A lower bound from overlapping impurity models for [8]dendralene in the Hubbard model

The molecule is C₁₆H₁₈, with the SMILES C=CC(=C)C(=C)C(=C)C(=C)C(=C)C(=C)C=C. Its 16 carbons, numbered in that order, have one π orbital each, and the 15 bonds are 1–2–3–4, 5–6, 7–8, 9–10, 11–12, 13–14, 15–16, 3–5, 5–7, 7–9, 9–11, 11–13 and 13–15. The Hamiltonian is H = −t Σ hᵢⱼ + U Σ nᵢ↑nᵢ↓, where hᵢⱼ = Σσ (c†ᵢσ cⱼσ + h.c.) hops along a bond. Here t = 1 and U = 1, so energies are in units of t.

We bound E₀, the lowest energy of this finite lattice model with 16 π electrons, by writing H as small impurity models plus free electrons.

Bounds are rounded outwards (lower ones down, upper ones up). Gaps and their percentages come from the printed numbers.

The Hückel levels are ±2.312, ±2.026, ±1.618, ±1.189, ±0.841, ±0.618, ±0.494 and ±0.433, so 16 free electrons close a shell below a gap of 0.866. The best determinant found gives −15.059 and a matrix-product state of bond dimension 320 gives E₀ ≤ −15.447. The difference, 0.388, serves as the correlation energy.

Let P be the spin-summed density matrix of free electrons at a temperature τ. For τ = 0.2, the best of seven tried for single atoms, the chemical potential is 0.00 and the occupations, each rounded from its full value, are over 1.99 (×3), 1.99, 1.97, 1.91, 1.84, 1.79, 0.21, 0.16, 0.09, 0.03, 0.01 and under 0.01 (×3). In P, atom i is tied to just one other orbital, its bath fᵢ ∝ Σ Pᵢⱼcⱼ over j ≠ i. Since n↑n↓ = 0.5(n − 1)² + 0.5(n − 1), we take from H, for each atom, the two-orbital piece 0.5(nᵢ − 1)² − vΣσ(c†ᵢσfᵢσ + h.c.), with fᵢ normalized. What remains has no interaction, and the lowest energies of all the parts add up to a lower bound, although the fᵢ overlap. A piece's lowest energy is 0.25 − √(0.0625 + 4v²). Below, fᵢ is row i of 100P, rounded and without its smallest entries, for the first of the equivalent atoms; v is tuned; and the slack is the piece's mean in the symmetry-averaged trial state less its bound.

atoms | fᵢ ∝ | v | energy ≥ | slack
1, 16 | 87c₂ − 34c₄ − 10c₅ + 5c₈ | 0.26 | −0.3270 | 0.016
2, 15 | 87c₁ + 43c₃ − 10c₆ − 4c₇ | 0.52 | −0.8197 | 0.010
3, 13 | 77c₄ + 43c₂ + 40c₅ − 9c₈ − 3c₉ | 0.44 | −0.6649 | 0.019
4, 14 | 77c₃ − 34c₁ − 29c₆ − 9c₇ + 4c₁₀ | 0.2 | −0.2217 | 0.028
5, 11 | 78c₆ + 40c₃ + 40c₇ − 10c₁ − 9c₁₀ − 3c₁₁ | 0.51 | −0.8002 | 0.017
6, 12 | 78c₅ − 30c₈ − 29c₄ − 10c₂ − 9c₉ + 4c₁₂ | 0.2 | −0.2217 | 0.029
7, 9 | 78c₈ + 40c₅ + 40c₉ − 9c₄ − 9c₁₂ − 4c₂ − 3c₁₃ | 0.49 | −0.7614 | 0.017
8, 10 | 78c₇ − 30c₆ − 29c₁₀ − 9c₃ − 9c₁₁ + 5c₁ + 4c₁₄ | 0.22 | −0.2561 | 0.025

The 16 pieces add up to at least −8.1454. H's one-body matrix less theirs has eigenvalues e = ±1.400, ±1.137, ±0.761, ±0.392, ±0.145, ±0.028, ±0.003 and ±0.001, and the remainder is Σ e(n − 1) over those orbitals. With 16 electrons Σ e(n − 1) is at least −7.735, so E₀ ≥ −7.735 − 8.1454 = −15.8804. The 16 pieces' slacks add up to 0.322, which is 74% of the 0.4334 between this and the upper bound. The pieces take so much hopping that the gap at the Fermi level shrinks from 0.866 to almost nothing in the remainder.

With P unrounded, τ sets how far the baths reach. A piece can also be a bond with its baths (orthogonalized to it and each other), any one-body terms and tuned shares of U. Each bound is found and verified in about 0.4 s for atoms and 1.7 s for bonds, and gaps are shares of the correlation energy.

τ | neighbours' share of Σ Pᵢⱼ², i ≠ j | E₀ ≥ from 16 atoms | gap | E₀ ≥ from 15 bonds | gap
0.1 | 86% | −15.940 | 127% | −15.510 | 16%
0.2 | 89% | −15.875 | 110% | −15.532 | 22%
0.3 | 92% | −15.885 | 113% | −15.540 | 24%
0.5 | 96% | −16.088 | 165% | −15.543 | 25%
0.7 | 98% | −16.336 | 229% | −15.547 | 26%
1 | 99% | −16.548 | 284% | −15.556 | 28%
2 | 99.9% | −16.763 | 339% | −15.591 | 37%

At τ = 0.1, the 20 connected triples with their baths (up to six orbitals, 35 s) give E₀ ≥ −15.480, a gap of 8.5%. Without baths, the bounds and gaps are −19.060 (931%) for atoms, −17.396 (502%) for bonds, −16.496 (270%) for triples and −15.710 (68%) for connected sets of four. At best, −15.480 ≤ E₀ ≤ −15.447. At other U, the best of those temperatures give:

U | best determinant | E₀ ≤ | τ | E₀ ≥ from atoms | gap | τ | E₀ ≥ from bonds | gap
0.5 | −17.0596 | −17.1572 | 0.2 | −17.2918 | 138% | 0.1 | −17.1738 | 17%
2 | −11.271 | −12.576 | 0.3 | −13.695 | 86% | 1 | −12.768 | 15%
4 | −6.901 | −8.658 | 1 | −10.570 | 109% | 2 | −8.981 | 18%
8 | −3.672 | −4.973 | 2 | −6.771 | 138% | 2 | −5.295 | 25%